9 to 44 fermions held together by a Coulomb-plus-linear potential

N identical fermions move in the three-dimensional continuum at zero total momentum, with H = Σpᵢ²/2m + Σv(rᵢⱼ) over all pairs and v(r) = r − 0.5/r. Units are ħ = m = 1. They have four spin states. Bound the bottom E of the spectrum when these hold 3 + 3 + 2 + 1, 3 + 3 + 3 + 1, 9 + 9 + 6 + 6 or 19 + 16 + 7 + 2 particles.

Bounds are rounded outwards (lower ones down, upper ones up), with each boson energy in the summary rounded up. Gaps come from the printed numbers.

Pairs. At zero total momentum H is the sum over pairs of ap² + v with a = 2/N (Hall–Post), so an even pair is above that operator's lowest even level, and an odd pair above its lowest odd one. Even pairs outnumber odd ones by at most Σ(column − row) over the Young diagram whose columns are the spin populations.
Stars. H is also half the sum, over each choice of a central particle, of the others moving independently around it in ap² + v with a = 1/(N − 1) (Lévy-Leblond). They must fill its levels by Pauli's rule. Let Fₙ be the sum of the lowest n states; labels such as 1p count the levels within a partial wave. A spin state with n particles then contributes [(N − n)Fₙ + nFₙ₋₁]/2.
Upper bounds come from determinants of oscillator orbitals, the lowest being exp(−r²/2s), filled in the order x, y, z, xx, xy, xz, yy, …. With Q quanta, their internal kinetic energy is (Q + (3/2)(N − 1))/2s, and their potential energy is a sum of Talmi integrals Iₖ, the means of v in the densities r²ᵏ exp(−r²/2s). As v is concave in r², any tangent α + λr² lies above it, and that solvable problem bounds E from the same side (envelope theory).

N = 3 + 3 + 2 + 1. At a = 2/9 the even and odd levels are at least 0.603 and 1.586. The diagram gives 3, so on average at least 16.5 of the 36 pairs are odd, and E ≥ 19.5 × 0.603 + 16.5 × 1.586 ≥ 37.92. At a = 1/8 the lowest states are at or above 0.097 (1s) and 1.119 (1p ×3), so E ≥ 6 F₃ + 6.5 F₂ + 5 F₁ = 6 × 2.335 + 6.5 × 1.216 + 5 × 0.097 ≥ 22.39. The determinant has Q = 5 and ⟨H⟩ = 8.5/s + (35/2)I₀ + (29/2)I₁ + 4I₂. At s = 0.289, I₀, I₁, … ≈ 0.11577, 0.64909, 0.97680, so ⟨H⟩ ≈ 29.412 + 15.345 and E ≤ 44.76. The tangent at r = 1.13 has α ≈ −0.098717 and λ ≈ 0.61574, so E ≤ 36α + 17√(18λ) ≤ 53.05.

N = 3 + 3 + 3 + 1. At a = 1/5 the even and odd levels are at least 0.514 and 1.497. The diagram gives 3, so at least 21 of the 45 pairs are odd, and E ≥ 24 × 0.514 + 21 × 1.497 ≥ 43.77. At a = 1/9 the lowest states are at or above −0.016 (1s) and 1.027 (1p ×3), so E ≥ 10.5 F₃ + 4.5 F₂ + 4.5 F₁ = 10.5 × 2.038 + 4.5 × 1.011 + 4.5 × (−0.016) ≥ 25.87. The determinant has Q = 6 and ⟨H⟩ = 9.75/s + 21I₀ + 18I₁ + 6I₂. At s = 0.267, I₀, I₁, … ≈ 0.05250, 0.5847, 0.9075, so ⟨H⟩ ≈ 36.52 + 17.07 and E ≤ 53.59. The tangent at r = 1.1 has α ≈ −0.1318 and λ ≈ 0.6424, so E ≤ 45α + 19.5√(20λ) ≤ 63.97.

N = 9 + 9 + 6 + 6. At a = 1/15 the even and odd levels are at least −0.5752 and 0.6335. The diagram gives −63, so at least 249 of the 435 pairs are odd, and E ≥ 186 × (−0.5752) + 249 × 0.6335 ≥ 50.7. At a = 1/29 the lowest states are at or above −1.6125 (1s), 0.1015 (1p ×3), 0.2215 (2s) and 0.7058 (1d ×5), so E ≥ 21 F₉ + 9 F₈ + 24 F₆ + 6 F₅ = 21 × 1.7367 + 9 × 1.0309 + 24 × (−0.3807) + 6 × (−1.0865) ≥ 30.0. The determinant has Q = 40 and ⟨H⟩ = 41.75/s + (7281/64)I₀ + (2917/16)I₁ + (1007/32)I₂ + (1201/16)I₃ + (2073/64)I₄. At s = 0.122, I₀, I₁, … ≈ −0.58479, −0.018275, 0.28265, 0.49707, 0.66833, so ⟨H⟩ ≈ 342.213 − 2.007 and E ≤ 340.3. The tangent at r = 0.874 has α ≈ −0.4211 and λ ≈ 0.9465, so E ≤ 435α + 83.5√(60λ) ≤ 446.1.

N = 19 + 16 + 7 + 2. At a = 1/22 the even and odd levels are at least −1.117 and 0.331. The diagram gives −277, so on average at least 611.5 of the 946 pairs are odd, and E ≥ 334.5 × (−1.117) + 611.5 × 0.331 ≥ −172. At a = 1/43 the lowest states are at or above −2.551 (1s), −0.264 (1p ×3), −0.178 (2s), 0.407 (1d ×5), 0.536 (2p ×3), 0.618 (3s) and 0.817 (1f ×7), so E ≥ 12.5 F₁₉ + 9.5 F₁₈ + 14 F₁₆ + 8 F₁₅ + 18.5 F₇ + 3.5 F₆ + 21 F₂ + F₁ = 12.5 × 4.825 + 9.5 × 4.008 + 14 × 2.374 + 8 × 1.557 + 18.5 × (−2.707) + 3.5 × (−3.114) + 21 × (−2.815) + 1 × (−2.551) ≥ 21. The determinant has Q = 85 and ⟨H⟩ = 74.75/s + ⟨V⟩. At s = 0.101, ⟨H⟩ ≈ 740 − 1 and E ≤ 739. The tangent at r = 0.872 has α ≈ −0.4241 and λ ≈ 0.9504, so E ≤ 946α + 149.5√(88λ) ≤ 967.

Summary. The first bound puts every pair in the even level. The gap is between the best lower bound and the upper one, relative to the trial state's kinetic energy.
N | no Pauli rule | parity | stars | upper bound | gap
3 + 3 + 2 + 1 | 21.70 | 37.92 | 22.39 | 44.76 | 23% (parity)
3 + 3 + 3 + 1 | 23.13 | 43.77 | 25.87 | 53.59 | 27% (parity)
9 + 9 + 6 + 6 | −250.3 | 50.7 | 30.0 | 340.3 | 85% (parity)
19 + 16 + 7 + 2 | −1057 | −172 | 21 | 739 | 97% (stars)
Subtracting the energy of a Gaussian state of as many bosons proves that antisymmetry costs at least 37.92 − 23.56 = 14.36 for N = 9, 43.77 − 25.64 = 18.13 for N = 10, 50.7 + 187.4 = 238.1 for N = 30 and 21 + 858 = 879 for N = 44.